A Delsarte–Yudin test of the axes through a Reed–Solomon code of length 6 and dimension 2 over GF(5) as a ground state of 1/r² on ℝP²³

N = 25 undirected axes in ℝ²⁴ act as classical particles. Two at an angle θ have the distance r = sin θ. The energy E sums 1/r² over all 300 pairs, and E₀ is its minimum. The candidate is the axes through the values of all polynomials of degree below 2 over GF(5) at 5 fixed points, followed by the coefficient of degree 1, with each symbol replaced by a vertex of a regular simplex in ℝ⁴ centred at 0 and the whole vector normalized.

Bounds are rounded outwards (lower ones down, upper ones up).

Words that differ in w places have the inner product 1 − (5/24)w. Any 2 symbols determine a word, so inclusion–exclusion counts its partners as 24 at w = 5. For axes these inner products are squared.

With t = cos²θ, a pair has f(t) = 1/(1 − t). The zonal polynomials of ℝP²³ are P₁ = (24t − 1)/23, P₂ = (728t² − 156t + 3)/575, P₃ = (1792t³ − 840t² + 84t − 1)/1035, … Decimals are calculated from unrounded values, and then rounded.
t | partners n | f | P₁ | P₂ | P₃
1/576 | 24 | 576/575 | −1/24 | 197/41472 | −5561/6718464
So E/N = ½ Σ n f = 6912/575. The candidate's structure factors S_k = 1 + Σ n P_k are S₁ = 0, S₂ = 1925/1728, S₃ = 274375/279936, so it's a 1-design. Any configuration's S_k are sums of squares, and for h = Σ c_k P_k,
2E/N = 25c₀ − h(1) + Σ n (f − h) + Σ_(k≥1) c_k S_k.
A bound needs h ≤ f and c₁, c₂, … ≥ 0.

Equality needs h to touch f at the candidate's value of t, tangentially. That takes degree 1, which the design's strength covers. At t = 1/576, f = 576/575 and f′ = 331776/330625, so the tangent is h = 14976/14375 + (13824/14375) P₁. The slack f − h = (331776/330625)(t − 1/576)²/(1 − t) is nonnegative on [0, 1).

Hence E₀/N ≥ (25c₀ − h(1))/2 = (25 × 14976/14375 − 1152/575)/2. Both slack sums vanish exactly on the candidate, so it is a ground state, and 12.020869 ≤ E₀/N ≤ 12.020870. Newton's products have no negative coefficient on P₁, P₂, …, so the proof works for every f with nonnegative derivatives: the candidate is universally optimal in Cohn and Kumar's sense.